How many s, p, d, f and g electrons does Cf²⁺ have?

The californium ion Cf²⁺ has 96 electrons and a fixed nucleus, with H = Σᵢ(−½∇ᵢ² − 98/rᵢ) + W (continuum, nonrelativistic, atomic units), where W sums 1/rᵢⱼ over 4560 pairs. Let n count the electrons with orbital angular momentum l. Bound ⟨n⟩ in an exact ground state, of energy E.

Bounds are rounded outwards (lower ones down, upper ones up). The gap and percentages come from the printed numbers.

The Hartree–Fock determinant [Rn] 5f¹⁰ ⁵I gives E ≤ −29816. So for any number t, a lower bound L on H + tn gives, in the ground state, t⟨n⟩ ≥ L − E ≥ L + 29816. Smearing the 96 electrons to Gaussians of width s lowers their repulsion, and their difference from a screening charge (charges q shaped like exp(−r²/a²)) has a positive Coulomb energy. Dropping that square gives Onsager's inequality W ≥ Σᵢu(rᵢ) − D, with u(r) = maxₛ[Σq erf(r/√(a² + s²))/r − 1/(√(2π)s)] and D = ΣΣqq′/√(π(a² + a′²)). That leaves independent electrons, whose lowest levels we add up. At t = 0, (q, a) = (3.9, 0.022), (15, 0.08), (38.2, 0.24), (37.5, 0.8) gives D ≤ 11504.56 (the unrounded sum of self-energies near 276, 1122, 2426, 701 and cross terms near 796, 698, 206, 2556, 789, 1935). At a few radii, with one term for each Gaussian and the smeared electron's self-energy last, adding the terms as rounded:

r | best s | u(r) | screened charge 98 − ru
0.01 | 0.011 | 170 + 209 + 179 + 53 − 36 = 575 | 92.3
0.03 | 0.016 | 115 + 198 + 178 + 53 − 25 = 519 | 82.4
0.1 | 0.035 | 39.0 + 134.2 + 168.1 + 52.6 − 11.4 = 382.5 | 59.8
0.3 | 0.082 | 13.0 + 50.0 + 115.3 + 50.3 − 4.9 = 223.7 | 30.9
1 | 0.28 | 3.90 + 15.00 + 38.20 + 33.93 − 1.42 = 89.61 | 8.4
3 | 1.2 | 1.30 + 5.00 + 12.73 + 12.46 − 0.33 = 31.16 | 4.5

Lower bounds on the filled levels of −½∇² − 98/r + u are 1s² −4242.93, 2s² −751.38, 2p⁶ −730.52, 3s² −195.51, 3p⁶ −184.70, 3d¹⁰ −164.04, 4s² −52.26, 4p⁶ −47.06, 4d¹⁰ −37.19, 4f¹⁴ −23.34, 5s² −12.37, 5p⁶ −10.22, 5d¹⁰ −6.35, 6s² −2.52, 6p⁶ −1.96, 5f¹⁰ −1.72, so E ≥ −18780.46 − 11504.56 ≥ −30286. That gap, 470 or 1.6% of the upper bound's size, gets divided by t, so t can't be small, while a large t distorts the atom.

The term tn shifts every level of one l by t, so t > 0 bounds the count from below and t < 0 from above. Each time the screening is refitted and the levels are refilled. An l that the determinant leaves empty is only lowered. The table has the best t of a round series, and, if that gives information, a smaller and a larger one.

l | t | L | count
s | 100 | −29559 | ≥ 2.5
s | 200 | −28961 | ≥ 4.2
s | 500 | −27760 | ≥ 4.1
s | −20 | −30787 | ≤ 48.6
s | −50 | −32009 | ≤ 43.9
s | −100 | −34593 | ≤ 47.8
p | 100 | −28722 | ≥ 10.9
p | 200 | −27528 | ≥ 11.4
p | 500 | −25705 | ≥ 8.2
p | −20 | −31140 | ≤ 66.2
p | −50 | −32766 | ≤ 59.0
p | −100 | −36112 | ≤ 63.0
d | 20 | −29827 | ≥ −0.6 (no information)
d | 50 | −29279 | ≥ 10.7
d | 100 | −28780 | ≥ 10.3
d | −20 | −31232 | ≤ 70.8
d | −50 | −32974 | ≤ 63.2
d | −100 | −36510 | ≤ 67.0
f | 20 | −29991 | ≥ −8.8 (no information)
f | 50 | −29797 | ≥ 0.3
f | 100 | −29797 | ≥ 0.1
f | −20 | −31072 | ≤ 62.8
f | −50 | −32577 | ≤ 55.3
f | −100 | −35720 | ≤ 59.1
g | −20 | −30708 | ≤ 44.6
g | −50 | −31885 | ≤ 41.4
g | −100 | −34724 | ≤ 49.1

With the p levels raised by 200, (q, a) = (3.7, 0.022), (15.8, 0.082), (35, 0.25), (38.3, 0.87) gives D ≤ 10457.26 and, per electron, the lower bounds 1s² −4269.58, 2s² −772.48, 2p⁶ −552.50, 3s² −212.37, 3d¹⁰ −181.86, 4s² −63.70, 4d¹⁰ −48.99, 4f¹⁴ −35.76, 5s² −18.69, 5d¹⁰ −12.22, 5f¹⁴ −6.81, 6s² −4.92, 6d¹⁰ −2.72, 7s² −1.96, 3p⁶ −1.92, 6f² −1.44, so H + tn ≥ −17070.68 − 10457.26 ≥ −27528. Compared with t = 0, the filling has 4 more in 5f, 10 more in 6d, 2 more in 6f and 2 more in 7s, with 6 fewer in 4p, 6 fewer in 5p and 6 fewer in 6p. Hence the p count is ≥ (−27528 + 29816)/200 ≥ 11.4.

With the d levels lowered by 50, (q, a) = (4.8, 0.025), (20.2, 0.096), (35.3, 0.31), (31.6, 1.6) gives D ≤ 9441.52 and, per electron, the lower bounds 1s² −4276.58, 2s² −783.50, 2p⁶ −762.47, 3d¹⁰ −245.78, 3s² −227.01, 3p⁶ −216.25, 4d¹⁰ −113.73, 4s² −78.30, 5d¹⁰ −73.97, 4p⁶ −73.21, 6d¹⁰ −59.39, 7d¹⁰ −53.50, 8d¹⁰ −51.60, 4f¹⁰ −51.00, so H + tn ≥ −23532.06 − 9441.52 ≥ −32974. Compared with t = 0, the filling has 10 more in 6d, 10 more in 7d and 10 more in 8d, with 4 fewer in 4f, 2 fewer in 5s, 6 fewer in 5p, 10 fewer in 5f, 2 fewer in 6s and 6 fewer in 6p. Hence the d count is ≤ (−32974 + 29816)/(−50) ≤ 63.2.

With the g levels lowered by 50, (q, a) = (4.5, 0.024), (18.6, 0.09), (37.7, 0.32), (31.3, 1.4) gives D ≤ 9420.94 and, per electron, the lower bounds 1s² −4280.40, 2s² −788.04, 2p⁶ −767.07, 3s² −229.70, 3p⁶ −219.18, 3d¹⁰ −199.31, 4s² −77.28, 4p⁶ −72.27, 4d¹⁰ −63.00, 5g¹⁸ −59.85, 6g¹⁸ −52.59, 7g¹⁴ −51.05, so H + tn ≥ −22463.68 − 9420.94 ≥ −31885. Compared with t = 0, the filling has 18 more in 5g, 18 more in 6g and 14 more in 7g, with 14 fewer in 4f, 2 fewer in 5s, 6 fewer in 5p, 10 fewer in 5d, 10 fewer in 5f, 2 fewer in 6s and 6 fewer in 6p. Hence the g count is ≤ (−31885 + 29816)/(−50) ≤ 41.4.

Taking the best rows, and that each count lies between 0 and 96:

l | determinant | certified
s | 2 + 2 + 2 + 2 + 2 + 2 | 4.2 to 43.9
p | 6 + 6 + 6 + 6 + 6 | 11.4 to 59.0
d | 10 + 10 + 10 | 10.7 to 63.2
f | 14 + 10 | 0.3 to 55.3
g | 0 | 0.0 to 41.4

The lower bounds account for 26.6 of the 96 electrons, or 28%. The table shows a positive mean count for s, p, d and f, and leaves that open for g.